Quantum Max Cut on a ring of 5 linked triangles

On 15 qubits, hᵢⱼ = (1 − SWAPᵢⱼ)/2 projects on a singlet. Bound the top eigenvalue λ of Σ hᵢⱼ over the 20 edges 1–2, 1–3, 1–15, 2–3, 3–4, 4–5, 4–6, 5–6, 6–7, 7–8, 7–9, 8–9, 9–10, 10–11, 10–12, 11–12, 12–13, 13–14, 13–15, 14–15.

Bounds are rounded outwards (lower ones down, upper ones up). Percentages come from the printed bounds, and the share of λ that the matching achieves is rounded down.

Any state's score bounds λ from below. A maximum cut, {1,2,4,5,7,8,10,11,13,14} | {3,6,9,12,15}, misses 1–2, 4–5, 7–8, 10–11, 13–14, and scores 15/2 as a product state. Singlets on the matching 1–15, 3–4, 5–6, 7–8, 9–10, 11–12, 13–14 leave 1/4 on the other edges, and score 7 + 13/4 = 10.25.

From above, a star of d edges has Σh ≤ (d+1)/2, so the positive parts of 2⟨h⟩ − 1 form a fractional matching. Its dual, yᵢ + yⱼ ≥ 1 with y = 1/2 on every vertex, gives λ ≤ (20 + 7.5)/2 = 13.75.

Squares of Hermitian operators are nonnegative, and expand by h² = h and {hᵢⱼ, hᵢₖ} = (hᵢⱼ + hᵢₖ − hⱼₖ)/2. Images are under the 10 symmetries generated by (1 3)(4 15)(5 14)(6 13)(7 12)(8 11)(9 10) and (1 4 7 10 13)(2 5 8 11 14)(3 6 9 12 15).
  (4 − 2h₁,₂ − h₁,₃ − 3h₁,₁₅)² = 16 − 8h₁,₂ − 4.5h₁,₃ − 10.5h₁,₁₅ − h₂,₃ − 3h₂,₁₅ − 1.5h₃,₁₅, weight 1, 10 images
  (3 − 2(h₁,₂ + h₁,₃ + h₂,₃))² = 9 − 6(h₁,₂ + h₁,₃ + h₂,₃), weight 2, 5 images
The weighted sum is ≥ 0, with constant 10×16 + 5×2×9 = 250. Dropping non-edges, each coefficient of −h should reach 21:
  10 edges like 1–2: 8 + 1 + 2×6 = 21
  1–3, 4–6, 7–9, 10–12, 13–15: 2×4.5 + 2×6 = 21
  1–15, 3–4, 6–7, 9–10, 12–13: 2×10.5 = 21
So λ ≤ 250/21 < 11.9048.

Diagonalization certifies 10.9994 ≤ λ ≤ 10.9995. Measured from the lower end, the stars are 25% off and these squares 8.2%. At level k of a hierarchy, a semidefinite program finds the best sum of squares of degree-k polynomials in Paulis or swaps:
  Pauli level 1 (14 moments): λ ≤ 14.3751, 31% off
  swap level 1 (455 moments, 0.2 s): λ ≤ 11.3564, 3.2% off
  Pauli level 2 (455 moments, 0.6 s): λ ≤ 11.1344, 1.2% off
  swap level 1 plus products of two edges (1495 moments, 3 s): λ ≤ 11.0471, 0.43% off

Uncertified ⟨h⟩ at swap level 1 (in brackets, one of several top eigenstates, symmetrized), for one edge of each symmetry class: 0.57 (0.58) on 1–2, 0.33 (0.25) on 1–3, 0.81 (0.78) on 1–15. The relaxation puts 31.794 on the 105 pairs within {1…15}, where a total spin ≥ 1/2 allows (15 − 1)(15 + 3)/8 = 31.5. That constraint alone gives 11.3514, closing 1% of the gap.

Total spin 15/2 scores 0. For each lower total spin S, the top eigenvalue, and its bound from swap level 1 with ⟨hS²⟩ = S(S+1)⟨h⟩ imposed:
  S = 13/2, irrep [14,1], dimension 15 − 1 = 14: 2.5; bound 2.661
  S = 11/2, irrep [13,2], dimension 105 − 15 = 90: 4.898; bound 5.268
  S = 9/2, irrep [12,3], dimension 455 − 105 = 350: 7.051; bound 7.530
  S = 7/2, irrep [11,4], dimension 1365 − 455 = 910: 8.798; bound 9.216
  S = 5/2, irrep [10,5], dimension 3003 − 1365 = 1638: 10.074; bound 10.457
  S = 3/2, irrep [9,6], dimension 5005 − 3003 = 2002: 10.671; bound 11.212
  S = 1/2, irrep [8,7], dimension 6435 − 5005 = 1430: 10.999; bound 11.352
Only S = 1/2 and 3/2 have bounds reaching λ.

By the printed squares alone, the matching achieves 10.25/11.9048 ≥ 86.0% of λ.